Raising a lower bound with T1 and T2 operators, a few at a time: 4 electrons in 4 orbitals of the molecule CC(=S)S with its C2–S4 bond stretched to 3.25 Å

The molecule C₂H₄S₂ (SMILES CC(=S)S, with its heavy atoms numbered from the left), with its C2–S4 bond stretched from 1.75 to 3.25 Å. Bond lengths in Å: C2–S3 1.63. We keep 4 electrons in 4 localized RHF/6-31G orbitals, and freeze the other 44. Filled in the mean field: 1 = σ(C2–S4), 2 = π(C2–S3). Empty: 3 = π*(C2–S3), 4 = σ*(S3–C2–S4).

Let a_p and b_p remove an up and a down electron from orbital p, and E_pq = a_p†a_q + b_p†b_q. Then H = Σ h_pq E_pq + ½ Σ (pq|rs) (E_pq E_rs − δ_qr E_ps) is defined by these rounded integrals, with h_pq = h_qp and (pq|rs) = (qp|rs) = (rs|pq). Any others are set to zero. That can drop small repulsion integrals. With that and the rounding, this H is only a model of the active space. Energies are in millihartree.
h11 = −1110, h22 = −1287, h33 = −1113, h44 = −1076, h14 = −157, h23 = −76
(11|11) = 345, (11|22) = 213, (11|33) = 268, (11|44) = 324, (22|22) = 405, (22|33) = 383, (22|44) = 288, (33|33) = 480, (33|44) = 363, (44|44) = 374
(12|12) = 4, (13|13) = 10, (14|14) = 124, (23|23) = 110, (24|24) = 8, (34|34) = 17
(11|14) = −7, (11|23) = 53, (22|14) = 84, (22|23) = −25, (33|14) = 131, (33|23) = 81, (44|14) = 71, (44|23) = 65
(12|13) = 5, (12|24) = 4, (12|34) = 6, (13|24) = 6, (13|34) = 11, (14|23) = 40, (24|34) = 6

E₀ is the lowest energy of this finite-basis H for N↑ = 2 up and N↓ = 2 down electrons. Write u_p = a_p†a_p and d_p = b_p†b_p for the occupations. ⟨H⟩ is linear in the moments, the expectation values of normal-ordered products, which make up the reduced density matrices (RDMs). As H is real, we can take the state to be real, so that a product and its adjoint have the same moment. We also average every state over exchanging up and down, so that ⟨d1⟩ = ⟨u1⟩ and so on. Minimizing ⟨H⟩ over all values of the moments that meet a chosen set of necessary conditions is a semidefinite program, and gives a lower bound (the variational 2-RDM method, or bootstrap).

The N-representability conditions that we impose are:
- Sum rules: ⟨(N↑ − 2)X⟩ = ⟨(N↓ − 2)X⟩ = 0, where X is 1, a_p†a_q or b_p†b_q.
- The square O†O has ⟨O†O⟩ ≥ 0 for every real combination O of the operators in a chosen basis, so that their moment matrix ⟨A†B⟩ is positive semidefinite. It has a block for each way of changing N↑ and N↓, up to exchanging them: a†a (with b†b and 1), a†b, aa, ba, a†a†, a†b†, a and a†. Complete blocks give the P (pair), Q (hole pair) and G (particle–hole) conditions.

For a cubic operator O, the three-body terms cancel in the anticommutator {O†, O} = O†O + OO†, which we take as its square. So ⟨{O†, O}⟩ ≥ 0 is one more condition on the same moments (Erdahl). Cubic operators in the basis get blocks of their own, with entries ⟨{A†, B}⟩. The blocks are a†aa (with b†ba) and b†aa, which if complete give the T2 condition, and aaa and baa, which give T1.

This H is small enough to diagonalize, so we do that first. To make a trial state, we take the main kets of the exact lowest state, and optimize and round their amplitudes. This trial state, which we don't normalize, gives an upper bound. In its kets, pq creates the singlet pair a_p†b_q† + a_q†b_p†, and pp creates a_p†b_p†.
ψ = 200|11 22⟩ − 60|22 44⟩ − 35|11 33⟩ + 12|14 22⟩ + 10|33 44⟩ + 8|11 23⟩ + 6|12 34⟩ − 4|14 23⟩ − 2|22 33⟩ + |14 33⟩
Its energy is U ≈ −3261.782, and its correlation energy, counted from its first ket, is 62. The orbitals hold 1.82, 1.93, 0.07 and 0.18 electrons. By the gap we mean U minus the lower bound, and by a gain or loss a rise or fall of the lower bound. We also use E₀ to judge our progress and decide when to stop.

We start with every linear and quadratic operator in the basis. The bound is then −3264.090.

At each step we look for single operators or small groups that would rule out the current minimizer, and shortlist them, mainly by cheap estimates that use ψ. We try each candidate by solving again, and keep the one that raises the bound most per operator. Those that we show or work through are picked afterwards: the winner, and a sample that favours large gains and violations. Choices are made before rounding, and ties or very near ties are broken arbitrarily. Gains, losses and computed bounds follow from the rounded gaps, so a very small gain or loss shows as zero. Moments, matrix entries, weights and other diagnostics are each rounded from unrounded values, so they can disagree in the last digits, or show as zero when small. Numbers are computed in floating point unless they are called proved. Proved bounds are rounded outwards, and the windows between them come from the printed numbers, as do percentages. By the minimizer we mean the optimal moments, taken near their analytic centre if they aren't unique.

In tables, O combines the new operators, and perhaps some already in the basis, so that its square has a negative average at the minimizer.

Steps 1 to 5, showing only what we keep:
step | gap | add | O | ⟨{O†, O}⟩ | in ψ | gain
1 | 2.308 | b3†a3a1, b3†a4a2, b4†a4a1 | b3†a3a1 − 0.9 b4†a4a1 + 0.4 b3†a4a2 | −0.012 | 0.0019 | 0.420
2 | 1.888 | b1†a4a1, b2†a2a1, b2†a3a1, b2†a4a2, b3†a2a1 | b2†a4a2 − 0.8 b1†a4a1 + 0.8 b2†a2a1 + 0.3 b2†a3a1 + 0.1 b3†a2a1 | −0.0063 | 0.0027 | 0.478
3 | 1.410 | b4†a3a2 | b4†a3a2 + 0.6 b2†a2a1 + 0.02 b3†a2a1 | −0.0012 | 0.00015 | 0.072
4 | 1.338 | b3†a4a3 | b1†a4a1 − 0.8 b3†a3a1 − 0.8 b3†a4a3 − 0.1 b3†a4a2 | −0.0011 | 0.00045 | 0.059
5 | 1.279 | b1†a3a2 | b1†a3a2 + 0.4 b2†a2a1 + 0.03 b3†a2a1 | −0.00080 | 0.00015 | 0.055

The dual solution is a certificate: it writes ⟨H⟩ as the bound plus nonnegative terms, such as weighted squares. A term's slack is its value in ψ, so the slacks add up to the gap and show where the bound, or ψ, falls short. In a tight certificate, an operator's square can therefore have a large weight only if the operator nearly annihilates ψ. A certificate's split into squares isn't unique, so squares that we quote in different places can come from different splits.

Step 6. The gap is 1.224. We try 12 candidates, and show 4.
Terms with most slack, taking at most one from each block: the square of a1†a4 + b1†b4 + 0.5 u4 − 0.87 + … with weight 116 has 0.90.
Gains from some candidates: b1†a2a1, b1†a3a1 and b4†a2a1 → 0.007; b1†a2a1, b2†a3a2 and b4†a2a1 → 0.005; b2†a4a3 → 0.010; b2a4a1, b1a4a3 and b4a4a3 → 0.005.
A larger group can help where its members can't. So when progress is slow, we may also add many of a block's operators at once, and repeatedly drop those that the certificate needs least. Of the groups along the way that are small enough for one step (never over 14) and keep over 15% of the gain that the pruning starts with, we take the one that gains most per operator. Blocks that are hardly violated or lack fewer than four operators are left out. A dash means that the operators added gain too little to be worth pruning, or that pruning left no such group. In block a†aa the pruning starts from only 64 of the missing operators.
block | lowest eigenvalue if complete | missing operators | gain from all | group left by pruning | its gain | per operator
a†aa | −0.0066 | 88 | 0.974 | – | – | –
b†aa | −0.0022 | 13 | 0.240 | b1†a3a1, b1†a4a2, b1†a4a3, b4†a3a1, b4†a4a3 | 0.185 | 0.037
baa | −0.0022 | 24 | 0.240 | b1a2a1, b4a2a1, b1a3a1, b1a4a2, b4a4a2 | 0.185 | 0.037
We keep b1a2a1, b4a2a1, b1a3a1, b1a4a2 and b4a4a2.

Step 7, showing only what we keep:
step | gap | add | O | ⟨{O†, O}⟩ | in ψ | gain
7 | 1.039 | b4a4a3 | b4a2a1 − 0.7 b1a4a2 − 0.3 b1a3a1 + 0.25 b4a4a2 − 0.17 b1a2a1 + 0.04 b4a4a3 | −0.00025 | 0.00086 | 0.026

Step 8. The gap is 1.013. We try 10 candidates, and show 7.
Gains from some candidates: b2†a4a3 → 0.008; b4a3a1 → 0.003; b2a4a1 → 0.005; b3a4a1 → 0.004; b2a3a2 → 0.004; b3a3a2 → 0.001; b1a4a3 → 0.002.
We again add many operators at once and prune them. In block a†aa the pruning starts from only 64 of the missing operators.
block | lowest eigenvalue if complete | missing operators | gain from all | group left by pruning | its gain | per operator
a†aa | −0.0056 | 88 | 0.763 | u1a2, a1†a4a3, u3a2, a4†a3a1, u4a2, b1†b4a3, b1†b3a4, d2a2, d2a3, b2†b3a3, b3†b2a2, d3a3, b4†b1a3, d4a3 | 0.149 | 0.011
b†aa | −0.00057 | 13 | 0.029 | b2†a4a1, b2†a4a3 | 0.008 | 0.0040
baa | −0.00057 | 18 | 0.029 | b2a4a1, b2a3a2, b3a3a2, b1a4a3 | 0.018 | 0.0045
We keep u1a2, a1†a4a3, u3a2, a4†a3a1, u4a2, b1†b4a3, b1†b3a4, d2a2, d2a3, b2†b3a3, b3†b2a2, d3a3, b4†b1a3 and d4a3.

Step 9, showing only what we keep:
step | gap | add | O | ⟨{O†, O}⟩ | in ψ | gain
9 | 0.864 | b4†b3a1 | (no short one found with round coefficients and a sizeable violation) | – | – | 0.076

Step 10. The gap is 0.788. We try 36 candidates, and show 7.
Gains from some candidates: u1a3, b1†b3a1 and b4†b2a4 → 0.045; b3†b4a1 → 0.005; b4†b1a2 → 0.022; b4†b2a4 and b4†b3a4 → 0.063; b4†b3a4 → 0.030; b2†a4a3 → 0.013; b2a4a1 → 0.010.
We again add many operators at once and prune them. In block a†aa the pruning starts from only 64 of the missing operators.
block | lowest eigenvalue if complete | missing operators | gain from all | group left by pruning | its gain | per operator
a†aa | −0.0015 | 73 | 0.538 | a4†a2a1, b2†b3a2, b4†b1a2 | 0.134 | 0.045
b†aa | −0.00066 | 13 | 0.047 | – | – | –
baa | −0.00066 | 18 | 0.047 | – | – | –
We keep a4†a2a1, b2†b3a2 and b4†b1a2.

If a square averages to −v at the minimizer, forcing it up to zero should raise the bound by about kv²/2, where k is its stiffness. A new operator often gains more than that, since it allows other squares too. One extra solve gives the stiffness of every square: 1/k = gᵀ(∇²Φ)⁻¹g, where g is the gradient of that average with respect to the independent moments, and Φ = −μ Σ log det is the interior-point solver's barrier, summed over the blocks and scalar inequalities, at the central path's point with μ = gap/200.

Step 11. The gap is 0.654. We try 34 candidates, and show 10.
Slack in each block or other part of the certificate, leaving out any that rounds to zero: a†a 0.31, a†b 0.02, ba 0.07, a†b† 0.04, a†aa 0.11, b†aa 0.08, baa 0.02.
add | lowest eigenvector of the enlarged matrix | eigenvalue −v | eigenvector's square in ψ | k | kv²/2 | gain
u4a3 | 0.6 u3a2 − 0.4 d3a3 + 0.4 u4a2 + 0.1 u4a3 + … | −0.000034 | 0.00030 | 580000 | <0.001 | 0.001
b1†b4a2 | 0.7 u3a2 + 0.4 u4a2 − 0.3 d3a3 + 0.09 b1†b4a2 + … | −0.000072 | 0.00035 | 1500000 | 0.004 | 0.010
b2†b4a4 | 0.5 u4a2 − 0.5 d2a2 + 0.4 u1a2 − 0.013 b2†b4a4 + … | −0.00011 | 0.00028 | 1800000 | 0.011 | 0.024
b3†b4a1 | 0.5 u4a2 − 0.4 d2a2 + 0.4 u3a2 − 0.1 b3†b4a1 + … | −0.000087 | 0.00027 | 3200000 | 0.012 | 0.020
b3†b1a4 | 0.5 u3a2 + 0.4 u4a2 − 0.4 d2a2 − 0.2 b3†b1a4 + … | −0.000087 | 0.00032 | 2600000 | 0.010 | 0.021
b4†b2a4 | 0.6 u3a2 + 0.4 u4a2 − 0.3 d2a2 − 0.1 b4†b2a4 + … | −0.000048 | 0.00023 | 12000000 | 0.014 | 0.020
b2†a4a3 | 0.5 b1†a4a1 − 0.4 b4†a4a1 − 0.4 b3†a4a3 + 0.04 b2†a4a3 + … | −0.00053 | 0.00029 | 55000 | 0.008 | 0.018
b4a3a1, b2a3a2 | 0.7 b2a3a2 + 0.7 b4a3a1 + 0.2 b4a4a2 + 0.1 b1a4a2 + … | −0.00072 | 0.00016 | 100000 | 0.026 | 0.022
b3a4a1 | 0.7 b3a4a1 + 0.7 b4a2a1 + 0.2 b4a4a2 − 0.07 b1a3a1 + … | −0.00049 | 0.000057 | 53000 | 0.006 | 0.009
b3a3a2 | 0.7 b3a3a2 − 0.5 b4a2a1 + 0.5 b1a4a2 + 0.2 b1a3a1 + … | −0.00065 | 0.00017 | 44000 | 0.009 | 0.010
We keep b2†b4a4, which takes two electrons from σ*(S3–C2–S4) and puts one into π(C2–S3).

Step 12. The gap is 0.630. We try 37 candidates, and show 10.
Terms with most slack: the square of a2†a3 + b2†b3 + 0.97 a1†a4 − 1.24 + … with weight 32 has 0.29; the square of u3a2 + 0.76 u4a2 − 0.68 d2a2 + 0.6 u1a2 + … with weight 167 has 0.12; the square of b4a3 + b3a4 + 0.09 b2a1 + 0.09 b1a2 + … with weight 17 has 0.06.
The minimizer has ⟨a1†b3†b4a2⟩ = −0.0156 (−0.0125 in ψ; coefficient 24 in ⟨H⟩, counting every term with this moment) and ⟨u3⟩ = 0.0350 (0.0339 in ψ). For A = b3a4a1, B = b4a2a1, C = b4a4a2 and D = b1a2a1,
⟨{A†, A}⟩ = 1 − ⟨u1⟩ − ⟨u3⟩ − ⟨u4⟩ + ⟨u1u4⟩ + ⟨u1d3⟩ + ⟨u3d4⟩ = 0.00215
⟨{A†, B}⟩ = ⟨a2†b4†b3a4⟩ = −0.00201, ⟨{B†, B}⟩ = 1 − ⟨u1⟩ − ⟨u2⟩ − ⟨u4⟩ + ⟨u1u2⟩ + ⟨u1d4⟩ + ⟨u2d4⟩ = 0.0041
⟨{A†, C}⟩ = ⟨a1†b3†b4a2⟩ = −0.01563, ⟨{B†, C}⟩ = ⟨a1†a4⟩ − ⟨u2a1†a4⟩ − ⟨d4a1†a4⟩ = 0.0146, ⟨{C†, C}⟩ = 1 − ⟨u2⟩ − 2⟨u4⟩ + ⟨u2u4⟩ + ⟨u2d4⟩ + ⟨u4d4⟩ = 0.1095
⟨{A†, D}⟩ = ⟨a1†b2†b4a3⟩ = −0.0331, ⟨{B†, D}⟩ = −⟨a1†a4⟩ + ⟨d1a1†a4⟩ + ⟨d2a1†a4⟩ = 0.0536, ⟨{C†, D}⟩ = −⟨a1†b1†b4a4⟩ = 0.269, ⟨{D†, D}⟩ = 1 − 2⟨u1⟩ − ⟨u2⟩ + ⟨u1u2⟩ + ⟨u1d1⟩ + ⟨u1d2⟩ = 0.88
So O = A + 0.4B + 0.2C − 0.05D has ⟨{O†, O}⟩ = −0.00035, against 0.00010 in ψ.
Adding b3a4a1 would give the enlarged matrix the lowest eigenvalue −0.00036, whose eigenvector's square has stiffness 99000, which suggests a gain of 0.006. It gains 0.012.
Other candidates:
add | eigenvector | −v | in ψ | k | kv²/2 | gain
a1†a4a2 | 0.6 u3a2 + 0.4 u4a2 − 0.4 d2a2 + 0.09 a1†a4a2 + … | −0.000071 | 0.00023 | 4500000 | 0.011 | 0.022
b1†b2a1 | 0.6 u3a2 + 0.4 u4a2 − 0.3 d2a2 + 0.1 b1†b2a1 + … | −0.000020 | 0.00025 | 13000000 | 0.003 | 0.008
b1†b3a1, b4†b2a4 | 0.5 b1†b3a1 + 0.5 u3a2 + 0.4 b2†b3a2 − 0.3 d3a3 + … | −0.00034 | 0.00024 | 410000 | 0.024 | 0.045
b1†b4a2 | 0.7 u3a2 + 0.4 u4a2 − 0.3 d3a3 + 0.08 b1†b4a2 + … | −0.000054 | 0.00038 | 1800000 | 0.003 | 0.008
b2†b4a1 | 0.5 b2†b4a1 − 0.5 u4a2 + 0.5 d2a2 − 0.4 u1a2 + … | −0.00018 | 0.00030 | 96000 | 0.002 | 0.004
b4†b2a1 | 0.6 u3a2 + 0.4 u4a2 − 0.3 d2a2 − 0.006 b4†b2a1 + … | −0.000023 | 0.00024 | 15000000 | 0.004 | 0.010
b4†b2a4 | 0.7 u3a2 + 0.4 u4a2 − 0.3 d3a3 − 0.1 b4†b2a4 + … | −0.000043 | 0.00026 | 8100000 | 0.007 | 0.018
b2†a4a3 | 0.5 b3†a3a1 − 0.5 b3†a4a3 + 0.4 b1†a4a1 + 0.04 b2†a4a3 + … | −0.00055 | 0.00027 | 63000 | 0.010 | 0.016
b2a3a2 | 0.9 b2a3a2 + 0.4 b1a4a2 − 0.3 b4a2a1 + 0.08 b1a3a1 + … | −0.00040 | 0.000027 | 340000 | 0.027 | 0.021
We keep b1†b3a1 and b4†b2a4.

Step 13. The gap is 0.585. We try 35 candidates, and show 8.
The minimizer has ⟨u3⟩ = 0.0350 (0.0339 in ψ) and ⟨a1†b2†b1a3⟩ = 0.0006 (0.0014 in ψ; coefficient 20 in ⟨H⟩). For A = b3a4a1, B = b1a4a2, C = b1a3a1 and D = b4a4a2,
⟨{A†, A}⟩ = 1 − ⟨u1⟩ − ⟨u3⟩ − ⟨u4⟩ + ⟨u1u4⟩ + ⟨u1d3⟩ + ⟨u3d4⟩ = 0.00209
⟨{A†, B}⟩ = ⟨a1†b2†b1a3⟩ = 0.00063, ⟨{B†, B}⟩ = 1 − ⟨u1⟩ − ⟨u2⟩ − ⟨u4⟩ + ⟨u1d2⟩ + ⟨u1d4⟩ + ⟨u2u4⟩ = 0.0077
⟨{A†, C}⟩ = ⟨a1†b3†b4a3⟩ = −0.0015, ⟨{B†, C}⟩ = ⟨a1†a3†a4a2⟩ = −0.0234, ⟨{C†, C}⟩ = 1 − 2⟨u1⟩ − ⟨u3⟩ + ⟨u1u3⟩ + ⟨u1d1⟩ + ⟨u1d3⟩ = 0.110
⟨{A†, D}⟩ = ⟨a1†b3†b4a2⟩ = −0.0144, ⟨{B†, D}⟩ = −⟨a1†a4⟩ + ⟨d2a1†a4⟩ + ⟨d4a1†a4⟩ = −0.0134, ⟨{C†, D}⟩ = 0, ⟨{D†, D}⟩ = 1 − ⟨u2⟩ − 2⟨u4⟩ + ⟨u2u4⟩ + ⟨u2d4⟩ + ⟨u4d4⟩ = 0.110
So O = A + 0.7B + 0.2C + 0.2D has ⟨{O†, O}⟩ = −0.0011, against 0.00033 in ψ.
Adding b3a4a1 would give eigenvalue −0.0011 and stiffness 52000, so we expect 0.031. It gains 0.034.
Other candidates:
add | eigenvector | −v | in ψ | k | kv²/2 | gain
u2a3 | 0.6 b1†b3a1 − 0.4 u4a2 + 0.4 d2a2 + 0.2 u2a3 + … | −0.00015 | 0.00020 | 180000 | 0.002 | 0.014
d1a2 | 0.6 b1†b3a1 − 0.5 u1a2 + 0.5 d1a2 − 0.2 d3a3 + … | −0.0012 | 0.00027 | 37000 | 0.027 | 0.031
b1†b4a2 | 0.6 b1†b3a1 + 0.6 u3a2 − 0.3 d3a3 + 0.2 b1†b4a2 + … | −0.00030 | 0.00028 | 290000 | 0.013 | 0.029
b1†b2a4 | 0.5 b1†b3a1 − 0.5 u4a2 + 0.5 d2a2 − 0.05 b1†b2a4 + … | −0.000090 | 0.00019 | 300000 | 0.001 | 0.013
d3a2 | 0.6 b1†b3a1 − 0.5 d3a2 + 0.4 u3a2 − 0.2 b4†b2a4 + … | −0.00015 | 0.00043 | 66000 | 0.001 | 0.003
b4†b3a4 | 0.5 u3a2 − 0.5 d3a3 + 0.3 u4a2 − 0.2 b4†b3a4 + … | −0.000061 | 0.00016 | 560000 | 0.001 | 0.006
b2†a4a3 | 0.5 b3†a3a1 − 0.5 b4†a4a1 + 0.4 b2†a4a2 + 0.04 b2†a4a3 + … | −0.00023 | 0.00021 | 330000 | 0.009 | 0.010
We keep b3a4a1, which takes three electrons from σ(C2–S4), π*(C2–S3) and σ*(S3–C2–S4). The new certificate has b3a4a1 in the square of b1a4a2 + 0.91 b3a4a1 + 0.37 b4a2a1 + 0.14 b4a4a2 + …, with weight 26, and its cross terms with b3a4a1 supply 7.0 of the coefficient 24 of ⟨a1†b3†b4a2⟩ in ⟨H⟩.

Step 14. The gap is 0.551. We try 34 candidates, and show 10.
The minimizer has ⟨d1a2†a3⟩ = 0.0254 (0.0276 in ψ; coefficient 212 in ⟨H⟩) and ⟨u3u4⟩ = 0.0014 (0.0026 in ψ). For A = b1a4a3, B = b1a4a2, C = b1a3a1 and D = b4a4a3,
⟨{A†, A}⟩ = 1 − ⟨u1⟩ − ⟨u3⟩ − ⟨u4⟩ + ⟨u1d3⟩ + ⟨u1d4⟩ + ⟨u3u4⟩ = 0.00400
⟨{A†, B}⟩ = −⟨a2†a3⟩ + ⟨d1a2†a3⟩ + ⟨u4a2†a3⟩ = 0.00053, ⟨{B†, B}⟩ = 1 − ⟨u1⟩ − ⟨u2⟩ − ⟨u4⟩ + ⟨u1d2⟩ + ⟨u1d4⟩ + ⟨u2u4⟩ = 0.0077
⟨{A†, C}⟩ = ⟨a1†a4⟩ − ⟨d1a1†a4⟩ − ⟨u3a1†a4⟩ = −0.0146, ⟨{B†, C}⟩ = ⟨a1†a3†a4a2⟩ = −0.0231, ⟨{C†, C}⟩ = 1 − 2⟨u1⟩ − ⟨u3⟩ + ⟨u1u3⟩ + ⟨u1d1⟩ + ⟨u1d3⟩ = 0.110
⟨{A†, D}⟩ = −⟨a1†a4⟩ + ⟨d3a1†a4⟩ + ⟨d4a1†a4⟩ = −0.0535, ⟨{B†, D}⟩ = ⟨a1†b2†b3a4⟩ = −0.0486, ⟨{C†, D}⟩ = −⟨a1†b1†b4a4⟩ = 0.269, ⟨{D†, D}⟩ = 1 − ⟨u3⟩ − 2⟨u4⟩ + ⟨u3u4⟩ + ⟨u3d4⟩ + ⟨u4d4⟩ = 0.88
So O = A + 0.6B + 0.1C + 0.06D has ⟨{O†, O}⟩ = −0.00071, against 0.00071 in ψ.
Adding b1a4a3 would give eigenvalue −0.0010 and stiffness 15000, so we expect 0.008. It gains 0.007.
Other candidates:
add | eigenvector | −v | in ψ | k | kv²/2 | gain
u2a3 | 0.6 u3a2 + 0.4 u4a2 − 0.4 d2a2 − 0.1 u2a3 + … | −0.000029 | 0.00015 | 9100000 | 0.004 | 0.006
d1a2 | 0.6 u1a2 − 0.6 d1a2 + 0.4 b2†b3a2 + 0.3 u3a2 + … | −0.00035 | 0.00022 | 57000 | 0.003 | 0.005
b1†b4a2 | 0.6 u3a2 + 0.4 b1†b3a1 − 0.3 d3a3 + 0.2 b1†b4a2 + … | −0.00026 | 0.00023 | 530000 | 0.018 | 0.043
b2†b4a1, b3†b4a4, d4a2 | 0.7 b2†b4a1 − 0.4 d4a2 + 0.4 d2a2 − 0.4 u1a2 + … | −0.0012 | 0.00018 | 17000 | 0.012 | 0.009
b2†b1a4 | 0.5 u4a2 − 0.4 d2a2 + 0.4 u3a2 − 0.2 b2†b1a4 + … | −0.00011 | 0.00022 | 480000 | 0.003 | 0.006
b4†b3a4 | 0.5 u3a2 − 0.5 d3a3 + 0.4 u4a2 − 0.2 b4†b3a4 + … | −0.000076 | 0.00017 | 880000 | 0.003 | 0.011
b2†a4a3 | 0.5 b2†a4a2 − 0.5 b1†a3a2 + 0.4 b3†a3a1 + 0.03 b2†a4a3 + … | −0.00020 | 0.00016 | 620000 | 0.012 | 0.010
b4a3a1 | 0.7 b4a2a1 − 0.7 b4a3a1 + 0.1 b3a4a1 − 0.1 b4a4a2 + … | −0.00080 | 0.000086 | 15000 | 0.005 | 0.005
b2a3a2 | 0.7 b2a3a2 − 0.5 b4a2a1 + 0.5 b1a4a2 + 0.1 b1a3a1 + … | −0.00022 | 0.000055 | 420000 | 0.010 | 0.015
We keep b1†b4a2, which takes two electrons from π(C2–S3) and σ*(S3–C2–S4) and puts one into σ(C2–S4).

Step 15. The gap is 0.508. We try 31 candidates, and show 7.
The minimizer has ⟨u3⟩ = 0.0351 (0.0339 in ψ). For A = b2a3a2, B = b4a2a1, C = b1a2a1 and D = b1a3a1,
⟨{A†, A}⟩ = 1 − 2⟨u2⟩ − ⟨u3⟩ + ⟨u2u3⟩ + ⟨u2d2⟩ + ⟨u2d3⟩ = 0.000184
⟨{A†, B}⟩ = −⟨a1†b4†b2a3⟩ = 0.000411, ⟨{B†, B}⟩ = 1 − ⟨u1⟩ − ⟨u2⟩ − ⟨u4⟩ + ⟨u1u2⟩ + ⟨u1d4⟩ + ⟨u2d4⟩ = 0.00394
⟨{A†, C}⟩ = −⟨a1†b1†b3a2⟩ = −0.00036, ⟨{B†, C}⟩ = −⟨a1†a4⟩ + ⟨d1a1†a4⟩ + ⟨d2a1†a4⟩ = 0.05247, ⟨{C†, C}⟩ = 1 − 2⟨u1⟩ − ⟨u2⟩ + ⟨u1u2⟩ + ⟨u1d1⟩ + ⟨u1d2⟩ = 0.876
⟨{A†, D}⟩ = ⟨a1†b1†b2a2⟩ = 0.0034, ⟨{B†, D}⟩ = ⟨a1†b3†b2a4⟩ = 0.0099, ⟨{C†, D}⟩ = −⟨a2†a3⟩ + ⟨u1a2†a3⟩ + ⟨d1a2†a3⟩ = 0.026, ⟨{D†, D}⟩ = 1 − 2⟨u1⟩ − ⟨u3⟩ + ⟨u1u3⟩ + ⟨u1d1⟩ + ⟨u1d3⟩ = 0.110
So O = A − 0.8B + 0.05C + 0.03D has ⟨{O†, O}⟩ = −0.000090, against 0.00010 in ψ.
Adding b2a3a2 would give eigenvalue −0.00022 and stiffness 440000, so we expect 0.011. It gains 0.017.
Other candidates:
add | eigenvector | −v | in ψ | k | kv²/2 | gain
u2a3 | 0.6 u3a2 + 0.4 u4a2 − 0.4 d2a2 − 0.1 u2a3 + … | −0.000056 | 0.00015 | 7200000 | 0.011 | 0.020
b2†b1a4 | 0.5 u4a2 + 0.4 u3a2 − 0.4 d2a2 − 0.1 b2†b1a4 + … | −0.00010 | 0.00019 | 610000 | 0.003 | 0.007
b2†a4a3 | 0.6 b2†a4a2 − 0.4 b1†a4a1 + 0.4 b3†a3a1 + 0.03 b2†a4a3 + … | −0.00025 | 0.00012 | 560000 | 0.018 | 0.018
b4a3a1 | 0.7 b4a2a1 − 0.7 b4a3a1 + 0.2 b3a4a1 − 0.1 b4a4a2 + … | −0.00052 | 0.000078 | 15000 | 0.002 | 0.003
b4a3a1, b2a3a2, b1a4a3 | 0.6 b2a3a2 + 0.5 b4a3a1 − 0.5 b1a4a3 − 0.3 b4a2a1 + … | −0.0012 | 0.00010 | 24000 | 0.017 | 0.025
b1a4a3 | 0.7 b1a4a3 + 0.7 b1a4a2 + 0.2 b1a3a1 − 0.1 b4a2a1 + … | −0.00062 | 0.000079 | 15000 | 0.003 | 0.006
We keep u2a3, which takes two electrons from π(C2–S3) and π*(C2–S3) and puts one into π(C2–S3).

Step 16. The gap is 0.488. We try 30 candidates, and show 4.
Slack by part: a†a 0.257, ba 0.052, a†b† 0.031, a†aa 0.083, b†aa 0.043, baa 0.022.
Gains from some candidates: b2†b4a1 → 0.005; b4a3a1 and b2a3a2 → 0.019; b2a3a2 → 0.016; b2a3a2 and b1a4a3 → 0.019.
We again add many operators at once and prune them. In block a†aa the pruning starts from only 64 of the missing operators.
block | lowest eigenvalue if complete | missing operators | gain from all | group left by pruning | its gain | per operator
a†aa | −0.0017 | 65 | 0.238 | u1a4, a2†a3a1, a3†a2a1, u3a1, u3a4, u4a1, d1a1, b1†b4a1, d1a4, b2†b3a1, d2a4, b2†b3a4, b3†b2a1, d3a4 | 0.038 | 0.0027
b†aa | −0.0013 | 13 | 0.039 | – | – | –
baa | −0.0013 | 17 | 0.039 | – | – | –
We keep b2a3a2, which takes three electrons from π(C2–S3) and π*(C2–S3).

Step 17. The gap is 0.472. We try 32 candidates, and show 7.
Terms with most slack: the square of a1†a4 + b1†b4 + 0.92 a2†a3 + 0.92 b2†b3 + … with weight 29 has 0.25; the square of u3a2 + 0.69 u4a2 − 0.61 d2a2 + 0.52 u1a2 + … with weight 213 has 0.08.
add | eigenvector | −v | in ψ | k | kv²/2 | gain
b2†b1a4, b3†b4a4 | 0.6 b2†b1a4 − 0.4 u4a2 + 0.4 d2a2 − 0.4 u1a2 + … | −0.00031 | 0.00024 | 28000 | 0.001 | 0.004
b3†b2a3 | 0.5 u3a2 + 0.4 u4a2 − 0.4 d2a2 − 0.2 b3†b2a3 + … | −0.000019 | 0.00016 | 6200000 | 0.001 | 0.005
b1†a2a1, b2†a4a1, b4†a2a1 | 0.9 b2†a4a1 − 0.5 b1†a2a1 − 0.03 b4†a2a1 | −0.00016 | 0.00023 | 49000 | 0.001 | 0.001
b2†a4a3 | 0.5 b4†a3a2 + 0.5 b2†a4a2 + 0.4 b3†a3a1 + 0.04 b2†a4a3 + … | −0.00019 | 0.00011 | 280000 | 0.005 | 0.011
b4a3a1 | 0.7 b2a3a2 + 0.7 b4a3a1 + 0.2 b4a4a2 + 0.1 b4a2a1 + … | −0.00035 | 0.000083 | 37000 | 0.002 | 0.003
b3a3a2 | 0.7 b3a3a2 − 0.5 b4a2a1 + 0.5 b1a4a2 + 0.2 b1a3a1 + … | −0.00054 | 0.00010 | 42000 | 0.006 | 0.006
b1a4a3 | 0.7 b2a3a2 − 0.7 b1a4a3 + 0.09 b1a4a2 + 0.05 b4a4a2 + … | −0.00038 | 0.000072 | 34000 | 0.002 | 0.003
We keep b2†a4a3, which takes two electrons from π*(C2–S3) and σ*(S3–C2–S4) and puts one into π(C2–S3).

Step 18. The gap is 0.461. We try 32 candidates, and show 9.
add | eigenvector | −v | in ψ | k | kv²/2 | gain
u1a3 | 0.6 u3a2 − 0.4 d4a3 + 0.4 d2a3 − 0.3 u1a3 + … | −0.00018 | 0.00014 | 85000 | 0.001 | 0.002
a3†a4a1 | 0.6 u3a2 + 0.5 b1†b3a1 + 0.4 a3†a4a1 − 0.3 d3a3 + … | −0.000079 | 0.00016 | 330000 | 0.001 | 0.010
u4a3 | 0.5 d3a3 − 0.5 u3a2 + 0.4 d4a3 − 0.4 u4a3 + … | −0.00015 | 0.00014 | 110000 | 0.001 | 0.001
b2†b1a1 | 0.7 u3a2 + 0.3 u4a2 − 0.3 d2a2 − 0.022 b2†b1a1 + … | −0.000010 | 0.00014 | 18000000 | 0.001 | 0.003
b2†b4a1 | 0.4 u4a2 + 0.4 u3a2 − 0.4 d2a2 − 0.3 b2†b4a1 + … | −0.000078 | 0.00017 | 110000 | <0.001 | 0.001
b4†b2a1 | 0.6 u3a2 + 0.4 u4a2 − 0.3 d2a2 − 0.02 b4†b2a1 + … | −0.000027 | 0.00014 | 9000000 | 0.003 | 0.008
b1†a4a2, b3†a4a1, b4†a4a3 | b3†a4a1 − 0.3 b4†a4a3 − 0.02 b1†a4a2 | −0.000074 | 0.000036 | 190000 | 0.001 | 0.000
b4a3a1 | 0.7 b4a3a1 + 0.5 b4a2a1 + 0.5 b2a3a2 + 0.2 b4a4a2 + … | −0.00030 | 0.00010 | 18000 | 0.001 | 0.001
b3a3a2 | 0.7 b3a3a2 − 0.5 b4a2a1 + 0.4 b1a4a2 + 0.2 b1a3a1 + … | −0.00049 | 0.00010 | 41000 | 0.005 | 0.007
We keep a3†a4a1, which takes two electrons from σ(C2–S4) and σ*(S3–C2–S4) and puts one into π*(C2–S3).

Step 19. The gap is 0.451. We try 28 candidates, and show 6.
add | eigenvector | −v | in ψ | k | kv²/2 | gain
b1†b2a1 | 0.6 u3a2 + 0.4 u4a2 − 0.3 d2a2 − 0.08 b1†b2a1 + … | −0.0000048 | 0.00012 | 5600000 | <0.001 | 0.001
b2†b4a1 | 0.5 u4a2 − 0.5 d2a2 − 0.4 b2†b4a1 + 0.4 u1a2 + … | −0.00015 | 0.00022 | 50000 | 0.001 | 0.001
b4†b2a1 | 0.7 u3a2 + 0.3 u4a2 + 0.3 b1†b3a1 − 0.018 b4†b2a1 + … | −0.000027 | 0.00014 | 8200000 | 0.003 | 0.008
b1†a2a1, b2†a4a1, b4†a2a1 | 0.9 b2†a4a1 − 0.5 b1†a2a1 − 0.04 b4†a2a1 | −0.00013 | 0.00025 | 45000 | <0.001 | 0.001
b4a3a1 | 0.7 b4a3a1 + 0.5 b2a3a2 + 0.5 b4a2a1 + 0.2 b4a4a2 + … | −0.00046 | 0.00010 | 19000 | 0.002 | 0.002
b1a4a3 | 0.7 b1a4a3 − 0.6 b2a3a2 − 0.3 b1a4a2 − 0.08 b1a3a1 + … | −0.00043 | 0.000063 | 24000 | 0.002 | 0.002
We keep b4†b2a1, which takes two electrons from σ(C2–S4) and π(C2–S3) and puts one into σ*(S3–C2–S4).

Step 20. The gap is 0.443. We try 27 candidates, and show 9.
add | eigenvector | −v | in ψ | k | kv²/2 | gain
u1a3 | 0.6 u3a2 − 0.4 d4a3 + 0.4 d2a3 − 0.4 u1a3 + … | −0.00025 | 0.00014 | 74000 | 0.002 | 0.003
a2†a4a1, b2†b4a1 | 0.6 b2†b4a1 − 0.4 u4a2 + 0.4 d2a2 − 0.3 u1a2 + … | −0.00059 | 0.00012 | 25000 | 0.004 | 0.002
u4a3 | 0.5 u3a2 − 0.5 d3a3 − 0.4 d4a3 + 0.4 u4a3 + … | −0.00021 | 0.00015 | 95000 | 0.002 | 0.003
d1a3 | 0.6 u3a2 − 0.4 d4a3 + 0.3 b1†b3a1 − 0.3 d1a3 + … | −0.000062 | 0.00015 | 760000 | 0.001 | 0.003
b2†b4a1 | 0.5 b2†b4a1 − 0.5 u4a2 + 0.4 d2a2 − 0.4 u1a2 + … | −0.00037 | 0.00031 | 30000 | 0.002 | 0.002
b4†b3a4 | 0.5 d3a3 − 0.4 u3a2 + 0.4 b4†b2a4 + 0.4 b4†b3a4 + … | −0.00010 | 0.00015 | 100000 | 0.001 | 0.007
b1†a2a1, b2†a4a1, b4†a2a1 | 0.8 b2†a4a1 − 0.6 b1†a2a1 − 0.04 b4†a2a1 | −0.00033 | 0.00030 | 35000 | 0.002 | 0.001
b4a3a1 | 0.7 b4a3a1 + 0.6 b2a3a2 + 0.4 b4a2a1 + 0.2 b4a4a2 + … | −0.00066 | 0.00011 | 22000 | 0.005 | 0.002
b1a4a3 | 0.7 b1a4a3 − 0.6 b2a3a2 − 0.3 b1a4a2 − 0.1 b3a4a1 + … | −0.00067 | 0.000066 | 24000 | 0.005 | 0.003
We keep b4†b3a4, which takes two electrons from π*(C2–S3) and σ*(S3–C2–S4) and puts one into σ*(S3–C2–S4).

Step 21. The gap is 0.436. We try 27 candidates, and show 8.
add | eigenvector | −v | in ψ | k | kv²/2 | gain
u1a3 | 0.5 u3a2 − 0.4 d4a3 + 0.3 d2a3 − 0.3 u1a3 + … | −0.00010 | 0.00013 | 150000 | 0.001 | 0.002
u4a3 | 0.5 d3a3 − 0.4 u3a2 + 0.4 d4a3 − 0.3 u4a3 + … | −0.000056 | 0.00013 | 240000 | <0.001 | 0.001
b1†b2a4 | 0.6 u3a2 + 0.3 u4a2 + 0.3 b1†b3a1 − 0.1 b1†b2a4 + … | −0.000042 | 0.00012 | 2100000 | 0.002 | 0.009
b2†b4a1, d4a2 | 0.6 b2†b4a1 − 0.5 d4a2 + 0.4 d2a2 − 0.4 u1a2 + … | −0.00070 | 0.00042 | 9900 | 0.002 | 0.004
b2†b1a4 | 0.5 u4a2 + 0.5 u3a2 − 0.4 d2a2 − 0.1 b2†b1a4 + … | −0.000077 | 0.00018 | 400000 | 0.001 | 0.002
b1†a2a1, b2†a4a1, b4†a2a1 | 0.8 b2†a4a1 − 0.6 b1†a2a1 − 0.04 b4†a2a1 | −0.00030 | 0.00031 | 31000 | 0.001 | 0.001
b4a3a1 | 0.7 b2a3a2 + 0.7 b4a3a1 + 0.2 b4a4a2 + 0.09 b1a4a2 + … | −0.00053 | 0.000081 | 31000 | 0.004 | 0.002
b1a4a3 | 0.7 b1a4a3 − 0.7 b2a3a2 − 0.07 b3a4a1 − 0.07 b4a4a2 + … | −0.00057 | 0.000075 | 29000 | 0.005 | 0.002
We keep b1†b2a4, which takes two electrons from π(C2–S3) and σ*(S3–C2–S4) and puts one into σ(C2–S4).

Step 22. The gap is 0.427. We try 27 candidates, and show 10.
add | eigenvector | −v | in ψ | k | kv²/2 | gain
u1a3 | 0.6 u3a2 − 0.4 d4a3 − 0.4 d3a3 − 0.3 u1a3 + … | −0.00010 | 0.00013 | 230000 | 0.001 | 0.003
a1†a4a2 | 0.6 u3a2 + 0.4 u4a2 − 0.4 d2a2 + 0.1 a1†a4a2 + … | −0.000041 | 0.00015 | 2600000 | 0.002 | 0.008
a2†a4a1 | 0.7 b4†b2a4 + 0.4 b4†b3a4 + 0.4 d3a3 − 0.2 a2†a4a1 + … | −0.000083 | 0.00011 | 44000 | <0.001 | 0.001
d1a3 | 0.5 u3a2 − 0.4 d3a3 − 0.3 b4†b3a4 − 0.3 d1a3 + … | −0.000075 | 0.00011 | 550000 | 0.002 | 0.010
b2†b1a1 | 0.6 u3a2 + 0.4 u4a2 − 0.3 d2a2 − 0.04 b2†b1a1 + … | −0.000011 | 0.00012 | 3900000 | <0.001 | 0.002
d3a2 | 0.6 u3a2 + 0.5 d3a2 + 0.3 a3†a4a1 − 0.3 d3a3 + … | −0.000045 | 0.00012 | 330000 | <0.001 | 0.001
b1†a2a1, b2†a4a1, b4†a2a1 | 0.9 b2†a4a1 − 0.5 b1†a2a1 − 0.04 b4†a2a1 | −0.00012 | 0.00028 | 35000 | <0.001 | 0.000
b4a3a1 | 0.7 b4a3a1 + 0.6 b2a3a2 + 0.3 b4a2a1 + 0.2 b4a4a2 + … | −0.00036 | 0.000083 | 33000 | 0.002 | 0.003
b2a4a1 | 0.8 b1a4a2 − 0.5 b2a4a1 − 0.3 b4a2a1 + 0.1 b1a3a1 + … | −0.000023 | 0.000062 | 150000 | <0.001 | 0.000
b1a4a3 | 0.7 b1a4a3 − 0.7 b2a3a2 − 0.2 b1a4a2 − 0.09 b3a4a1 + … | −0.00039 | 0.000068 | 30000 | 0.002 | 0.003
We keep d1a3, which takes two electrons from σ(C2–S4) and π*(C2–S3) and puts one into σ(C2–S4).

Step 23. The gap is 0.417. We try 24 candidates, and show 9.
add | eigenvector | −v | in ψ | k | kv²/2 | gain
b2†b1a1 | 0.6 u3a2 + 0.3 u4a2 + 0.3 b1†b3a1 − 0.04 b2†b1a1 + … | −0.000013 | 0.00011 | 4700000 | <0.001 | 0.002
b2†b4a1, b3†b1a1, d4a2 | 0.7 b2†b4a1 − 0.4 d4a2 + 0.4 d2a2 − 0.4 u1a2 + … | −0.00043 | 0.00029 | 13000 | 0.001 | 0.006
b2†b1a4 | 0.4 u4a2 − 0.4 d2a2 + 0.4 u3a2 − 0.1 b2†b1a4 + … | −0.000029 | 0.00014 | 600000 | <0.001 | 0.000
b3†b1a1 | 0.6 u3a2 + 0.4 u4a2 − 0.3 d2a2 − 0.002 b3†b1a1 + … | −0.0000023 | 0.00011 | 40000000 | <0.001 | 0.001
b3†b2a3 | 0.5 u3a2 + 0.3 u4a2 − 0.3 d3a3 − 0.2 b3†b2a3 + … | −0.000023 | 0.00014 | 9000000 | 0.002 | 0.007
d4a2 | 0.6 u3a2 + 0.4 u4a2 − 0.4 d4a2 − 0.3 d3a3 + … | −0.000031 | 0.00011 | 820000 | <0.001 | 0.003
b1†a2a1, b2†a4a1, b4†a2a1 | 0.9 b2†a4a1 − 0.5 b1†a2a1 − 0.04 b4†a2a1 | −0.00010 | 0.00025 | 45000 | <0.001 | 0.000
b4a3a1 | 0.7 b2a3a2 + 0.7 b4a3a1 + 0.2 b4a4a2 + 0.09 b4a2a1 + … | −0.00028 | 0.000075 | 37000 | 0.001 | 0.001
b1a4a3 | 0.7 b1a4a3 − 0.7 b2a3a2 − 0.1 b1a4a2 − 0.06 b4a4a2 + … | −0.00034 | 0.000070 | 33000 | 0.002 | 0.001
We keep b3†b2a3, which takes two electrons from π(C2–S3) and π*(C2–S3) and puts one into π*(C2–S3).

At steps 4, 7 and 11 we also tried adding many operators at once and pruning them, but got no better small group. With 49 operators added, the bound is −3262.192 and the gap is 0.410. We stop here, after trying two more steps and undoing them, because they gain little per operator. The first one's best candidate, d4a2, would gain only 0.003. Adding many operators at once and pruning them gives no better small group.

To judge what completing one block would gain, we can add up kv²/2 over the negative eigenvectors that it would have at the last minimizer:
block | lowest eigenvalue | Σ kv²/2 | gain
a†aa | −0.0013 | 0.20 | 0.160
b†aa | −0.00045 | 0.003 | 0.006
aaa | 0 | 0 | 0.000
baa | −0.00045 | 0.003 | 0.006
Completing every cubic block would leave a gap of 0.250.

To see which of the first 18 choices still matter, we take each out of the final basis in turn:
operators | gain when added | loss if removed now
b3†a3a1, b3†a4a2, b4†a4a1 | 0.420 | 0.038
b1†a4a1, b2†a2a1, b2†a3a1, b2†a4a2, b3†a2a1 | 0.478 | 0.101
b4†a3a2 | 0.072 | 0.080
b3†a4a3 | 0.059 | 0.005
b1†a3a2 | 0.055 | 0.076
b1a2a1, b4a2a1, b1a3a1, b1a4a2, b4a4a2 | 0.185 | 0.145
b4a4a3 | 0.026 | 0.009
u1a2, a1†a4a3, u3a2, a4†a3a1, u4a2, b1†b4a3, b1†b3a4, d2a2, d2a3, b2†b3a3, b3†b2a2, d3a3, b4†b1a3, d4a3 | 0.149 | 0.587
b4†b3a1 | 0.076 | 0.091
a4†a2a1, b2†b3a2, b4†b1a2 | 0.134 | 0.111
b2†b4a4 | 0.024 | 0.023
b1†b3a1, b4†b2a4 | 0.045 | 0.036
b3a4a1 | 0.034 | 0.020
b1†b4a2 | 0.043 | 0.016
u2a3 | 0.020 | 0.001
b2a3a2 | 0.016 | 0.012
b2†a4a3 | 0.011 | 0.007
a3†a4a1 | 0.010 | 0.008

A cheaper search takes the candidate with the highest score per operator at each step, without trying the others. Let −v be the lowest eigenvalue that the candidate's block would have at the minimizer, and s the average in ψ of that eigenvector's square. From the same start, each score picks up to 16 operators, and stops sooner if it finds no candidate that fits. These are its picks, and the gap after each:
By the violation v: b3†a3a1, b3†a4a2 and b4†a4a1 → 1.888; b4†a3a2 → 1.804; b3†a4a3 → 1.774; b2†a4a3 → 1.674; b3†a2a1 → 1.624; b2†a2a1 → 1.459; b1†a3a2 → 1.328; b2†a4a2 → 1.276; b2†a3a1 → 1.223; b1†a2a1, b1†a3a1, b4†a2a1 and b4†a3a1 → 1.199; b1†a4a2 → 1.116.
By the relative violation v/(v + s): b1†a3a2 → 2.254; b3†a4a3 → 2.201; b2†a2a1 → 2.192; b3†a2a1 → 2.102; b4†a4a1 → 2.086; b4†a3a2 → 2.037; b3†a4a2 → 1.788; b3†a3a1 → 1.495; b2†a4a3 → 1.328; b1†a4a1 → 1.274; b2†a3a1 → 1.234; b2†a4a2 → 1.214; b2a3a2 and b3a3a2 → 1.213; b1a2a1 → 1.210; b4a2a1 → 1.183.
By their product v²/(v + s): b3†a3a1, b3†a4a2 and b4†a4a1 → 1.888; b4†a3a2 → 1.804; b1†a3a2, b2†a2a1 and b3†a2a1 → 1.528; b2†a3a1 and b2†a4a2 → 1.334; b1†a4a1 → 1.284; b3†a4a3 → 1.224; b1†a2a1, b1†a3a1, b4†a2a1 and b4†a3a1 → 1.198; b1†a4a2 → 1.133.
By the estimate kv²/2, capped at gap × v/(v + s): b3†a3a1, b3†a4a2 and b4†a4a1 → 1.888; b2†a4a3 → 1.830; b3†a2a1 → 1.776; b2†a2a1 → 1.576; b1†a4a1 and b2†a3a1 → 1.382; b2a3a2 and b3a3a2 → 1.345; b1†a3a2 → 1.308; b3†a4a3 → 1.266; b1†a4a2, b1†a4a3, b4†a3a1 and b4†a4a3 → 1.167.
The search above, which also tried larger groups, and added many operators at once and pruned them, left 1.039 after 16 operators.

The sum-of-squares certificate for the conditions that we chose, rounded to rational numbers and verified in exact arithmetic, proves E₀ ≥ −3262.193. These are some of its main squares:
weight | operator | slack
240 | a1†b1† + 0.27 a4†b4† − 0.21 a1†b4† − 0.21 a4†b1† + … | 0.013
41 | b1†b4 + 0.77 a2†a3 + 0.51 b2†b3 + 0.45 a1†a4 + … | 0.177
225 | u3a2 + 0.54 u4a2 − 0.48 d2a2 − 0.46 d3a3 + … | 0.080
105 | b4a2a1 − 0.46 b1a4a2 − 0.41 b2a3a2 − 0.18 b1a3a1 + … | 0.014
58 | b1a4a2 + 0.68 b2a3a2 + 0.26 b3a4a1 + 0.22 b1a3a1 + … | 0.003
39 | b2†a4a2 + 0.73 b4†a3a2 − 0.52 b1†a4a1 − 0.4 b4†a4a1 + … | 0.006
To see why a1†b1† and a4†b4† go together, note that a1†b1†|22 44⟩ = a4†b4†|11 22⟩. These kets have amplitudes −60 and 200 in ψ, so they cancel in a1†b1† + 0.3 a4†b4†. Its square averages to 0.00035 in ψ, against 0.081 for a1†b1† alone.
Since b2a3a2 takes an electron from the nearly empty π*(C2–S3), and its adjoint puts an electron into the nearly full π(C2–S3), both nearly annihilate ψ, and its square averages to only 0.0001 there.
Since b4†a3a2 takes an electron from the nearly empty π*(C2–S3), and its adjoint puts an electron into the nearly full π(C2–S3), both nearly annihilate ψ, and its square averages to only 0.0001 there.

With the trial state, we have proved −3262.193 ≤ E₀ ≤ −3261.781, a window of 0.412, or 0.66% of ψ's correlation energy. Our earlier diagonalization gave E₀ ≈ −3261.832, so the lower bound is off by 0.361 and the upper by 0.051.